A lower bound worked in full for the metaphosphate ion (PO₃⁻), (4e, 3o)

The model geometry is planar D3h, with these bond lengths in Å: each P–O 1.50. H is the Coulomb Hamiltonian of 4 electrons in the 3 natural orbitals of a ¹A₁ CASSCF/cc-pVDZ solution, with 18 inner orbitals (10 a₁, 2 b₁, 6 b₂) kept full.

Orbitals (C2v labels; main atomic weights):
1 (a₂): nonbonding π; O2/O3 2p 97%
2 (b₁): mixed π; O1 2p 84%, P 3p 10%
3 (b₁): π*(P–O); P 3p 42%, O1 2p 13%, non-valence 33%

With E_pq = Σ_σ a†_pσ a_qσ, and leaving out the constant energy of the nuclei and inner orbitals, H = Σ h_pq E_pq + ½ Σ (pq|rs)(E_pq E_rs − δ_qr E_ps). The integrals below, rounded to whole millihartrees (mEh), define this finite model, whose lower bounds say nothing about the continuum. Those not related to them by permutation symmetry are zero.
h₁₁ = −1148, h₂₂ = −1345, h₃₃ = −685, h₂₃ = 135
(11|11) = 461, (22|22) = 629, (33|33) = 519, (11|22) = 224, (11|33) = 265, (22|33) = 544
(12|12) = 9, (13|13) = 26, (23|23) = 158
(11|23) = 34, (12|13) = 15, (22|23) = −182, (23|33) = −136

Enclose its lowest singlet energy E by a trial state and a certificate short enough to check.

Energy bounds are rounded outwards (lower ones down, upper ones up), and floors on eigenvalues are rounded down. Gaps come from the printed energies.

The determinant Φ with occupations |220⟩ has E₀ = 2h₁₁ + 2h₂₂ + (11|11) + (22|22) + 4(11|22) − 2(12|12) = −3018. These orthogonal functions have its spin:
E₃₂²Φ/2, with coupling to Φ (23|23) = 158, lies −2h₂₂ + 2h₃₃ − (22|22) + (33|33) − 4(11|22) + 4(11|33) + 2(12|12) − 2(13|13) = 1340 above it
E₃₁²Φ/2, with coupling to Φ (13|13) = 26, lies −2h₁₁ + 2h₃₃ − (11|11) + (33|33) − 4(11|22) + 4(22|33) + 2(12|12) − 2(23|23) = 1966 above it
On Φ and these, H − E₀ has the lower triangle [0; 158, 1340; 26, 9, 1966]. The coefficients 1, −0.12, −0.01 give E ≤ −3018 − 18.9258/1.0145 ≤ −3036.65. Full CI, which is numerically exact, gives E ≤ −3036.687, so the correlation energy E₀ − E is 18.687 mEh.

On 4 electrons, H is a sum over pairs of K = (h + h′)/3 + v, where h and h′ act on the pair's two electrons and v is their repulsion. A singlet has on average 3 singlet and 3 triplet pairs. Each costs at least K's lowest eigenvalue for its spin (the D condition). The normalized pair 11 has 2×(−1148)/3 + 461 = −304.3, and 12 has (−1148 − 1345)/3 + 224 ± 9. Here are K's blocks, as rounded lower triangles, each with a floor on its eigenvalues that was proved by exact elimination.
Singlet 11, 22, 23, 33: [−304.3; 9.0, −267.7; 21.2, −193.7, 25.3; 26.0, 158.0, −128.7, 62.3] ≥ −384.3
Singlet 12, 13: [−598.0; 94.0, −320.0] ≥ −626.9
Triplet 12, 13: [−616.0; 64.0, −372.0] ≥ −631.8
Triplet 23: at least −290.7
So E ≥ −3×626.9 − 3×631.8 = −3776.1, a gap of 3957% of the correlation energy.

Holes give the Q condition. The full shell has the Fock elements F₁₁ = −1148 + 461 + 2×224 − 9 + 2×265 − 26 = 256, F₂₂ = −1345 + 629 + 2×224 − 9 + 2×544 − 158 = 653, F₃₃ = −685 + 519 + 2×265 − 26 + 2×544 − 158 = 1268 and F₂₃ = −130, and the energy tr(h + F) = −1001. Its 2 holes have −F for h and the same repulsion, and form one singlet pair.
Singlet 11, 22, 23, 33: [−51.00; 9.00, −677.00; 21.21, −73.54, −1219.00; 26.00, 158.00, −8.49, −2017.00] ≥ −2035.69
Singlet 12, 13: [−676.00; 179.00, −1233.00] ≥ −1285.57
So E ≥ −1001 − 2035.69 = −3036.69, which is exact but for rounding, since any state of one pair is allowed.